Freezing one spin at a time: a lower bound for a 16-site piece of the square lattice in the attractive Hubbard model

The sites, with one orbital each, lie on a square grid:

 1   2   3   4   5   6
 7   8   9  10  11  12  13
            14      15  16

The 21 nearest-neighbour bonds are 1–2–3–4–5–6, 7–8–…–13, 15–16, 1–7, 2–8, 3–9, 4–10, 5–11, 6–12, 10–14, 12–15 and 13–16. The Hamiltonian is H = −t Σ hᵢⱼ + U Σ nᵢ↑nᵢ↓, where hᵢⱼ = Σσ (c†ᵢσ cⱼσ + h.c.) hops along a bond. Here t = 1 and U = −2, so energies are in units of t.

We bound E₀, the lowest energy of this finite lattice model with 14 electrons, from below using only 16×16 matrices.

Bounds are rounded outwards (lower ones down, upper ones up), unless marked “about”. Gaps and percentages come from the printed numbers.

The one-electron levels are ±2.896, ±2.434, ±1.929, ±1.286, ±0.963, ±0.566, ±0.257 and 0 (twice), so 14 free electrons close a shell below a gap of 0.257. Minimizing the one-body part and the interaction separately gives about −34.66. From above, the best determinant found gives −27.479 and a matrix-product state of bond dimension 200 gives E₀ ≤ −28.241, a correlation energy of 0.762.

Every multiplet has a state with seven electrons of each spin. Write H = H↑ + H↓, where H↑ has the up spins' one-body terms and half of the interaction. The down electrons don't move in H↑ (a Falicov–Kimball model), so its minimum is found by freezing them on seven sites, lowering those by 1, and filling the lowest seven levels. H↓ has the same minimum. There are 11,440 patterns, in 8,437 symmetry classes, and all were bounded in interval arithmetic in 0.4 s. These are the lowest eight and the highest two. A bond is cut if just one of its ends holds a frozen electron.

frozen on | equivalent patterns | bonds cut | moving electrons there | energy ≥
{1, 3, 5, 8, 10, 12, 16} | 1 | 21 | 5.00 | −14.6987
{1, 3, 5, 9, 10, 12, 16} | 1 | 17 | 4.74 | −14.5197
{2, 5, 7, 9, 10, 12, 16} | 1 | 19 | 4.81 | −14.5166
{3, 5, 8, 9, 10, 12, 16} | 1 | 16 | 4.69 | −14.5096
{1, 3, 5, 8, 12, 14, 16} | 1 | 18 | 4.82 | −14.5088
{1, 3, 4, 8, 10, 12, 16} | 1 | 17 | 4.72 | −14.5005
{1, 3, 5, 8, 9, 12, 16} | 1 | 16 | 4.64 | −14.4867
{1, 2, 5, 8, 10, 12, 16} | 1 | 17 | 4.71 | −14.4867
{1, 2, 10, 11, 13, 14, 16} | 2 | 9 | 3.95 | −13.7091
{2, 11, 12, 13, 14, 15, 16} | 1 | 7 | 4.11 | −13.7022

With {1, 3, 5, 8, 10, 12, 16} frozen, the filled levels are −3.439, −2.985, −2.493, −1.880, −1.585, −1.255 and −1.062, and the next is 0.000. No pattern cuts more than its 21 bonds. Before rounding, the filled levels add up to the table's first energy, so E₀ ≥ 2×(−14.6987) = −29.3974. That closes 82% of the distance from −34.66 to the upper bound and leaves 152% of the correlation energy.

Nothing yet makes the frozen and the moving electrons share one density, as the two spins do at Sᶻ = 0 in any multiplet. Adding Σ wᵢ(nᵢ↑ − nᵢ↓) to H↑ and subtracting it from H↓ leaves H unchanged, and keeps the halves mirror images. A moving electron now pays wᵢ and a frozen one −wᵢ. The table gives mean densities per spin and site for the pattern above, each rounded on its own, and tuned values of w, with w₁ = 0.

equivalent sites | frozen | moving | trial state | w
1 | 1 | 0.74 | 0.54 | 0
2 | 0 | 0.25 | 0.44 | 0.09
3 | 1 | 0.70 | 0.54 | 0
4 | 0 | 0.27 | 0.43 | 0.09
5 | 1 | 0.71 | 0.57 | 0.05
6 | 0 | 0.21 | 0.29 | 0.21
7 | 0 | 0.24 | 0.44 | 0.09
8 | 1 | 0.73 | 0.54 | −0.02
9 | 0 | 0.28 | 0.47 | 0.07
10 | 1 | 0.66 | 0.55 | 0.11
11 | 0 | 0.22 | 0.29 | 0.2
12 | 1 | 0.70 | 0.58 | 0.05
13, 15 | 0 | 0.18 | 0.22 | 0.23
14 | 0 | 0.17 | 0.28 | 0.31
16 | 1 | 0.74 | 0.61 | 0.09

lowest patterns now | bonds cut | filled levels' sum ≥ | Σw over the pattern | energy ≥
{1, 3, 5, 8, 10, 12, 16} | 21 | −14.1995 | 0.28 | −14.4795
{2, 4, 6, 7, 9, 11, 13} | 18 | −13.4983 | 0.98 | −14.4783
{2, 4, 6, 7, 9, 11, 16} | 18 | −13.6376 | 0.84 | −14.4776
{2, 4, 7, 9, 12, 14, 16} | 18 | −13.6873 | 0.79 | −14.4773
{2, 4, 7, 9, 11, 14, 16} | 17 | −13.5369 | 0.94 | −14.4769
{2, 4, 7, 9, 10, 14, 16} | 12 | −13.6258 | 0.85 | −14.4758

So E₀ ≥ 2×(−14.4795) = −28.9590, and the gap shrinks by 38%, to 94% of the correlation energy. For other U and electron numbers N the same steps give:

U | N | a lowest pattern at w = 0 | bonds cut | E₀ ≥ | with tuned w | E₀ ≤ (determinant)
−4 | 14 | {1, 3, 5, 8, 10, 12, 16} | 21 | −40.134 | −39.551 | −36.948
0.5 | 14 | {2, 6, 7, 11, 13, 14, 15} | 15 | −19.501 | −19.205 | −19.062
2 | 14 | {2, 6, 7, 11, 13, 14, 15} | 15 | −16.849 | −16.173 | −14.658
4 | 14 | {2, 6, 7, 11, 13, 14, 15} | 15 | −14.480 | −13.650 | −10.651
8 | 14 | {6, 7, 9, 11, 13, 14, 15} | 15 | −11.782 | −11.024 | −7.164
16 | 14 | {1, 6, 7, 13, 14, 15, 16} | 7 | −10.124 | −9.443 | −5.690
−2 | 8 | {2, 5, 10, 12} | 14 | −20.505 | −20.104 | −19.294
−2 | 10 | {3, 5, 7, 10, 12} | 16 | −23.896 | −23.401 | −22.437
−2 | 12 | {3, 5, 7, 10, 12, 16} | 18 | −26.721 | −26.286 | −25.001
−2 | 16 | {1, 3, 5, 8, 10, 12, 13, 15} | 19 | −31.180 | −31.180 | −29.357
−2 | 18 | {2, 4, 6, 7, 9, 11, 13, 14, 15} | 21 | −33.398 | −32.959 | −31.479
−2 | 20 | {1, 2, 4, 6, 8, 9, 11, 13, 14, 15} | 18 | −34.721 | −34.286 | −33.001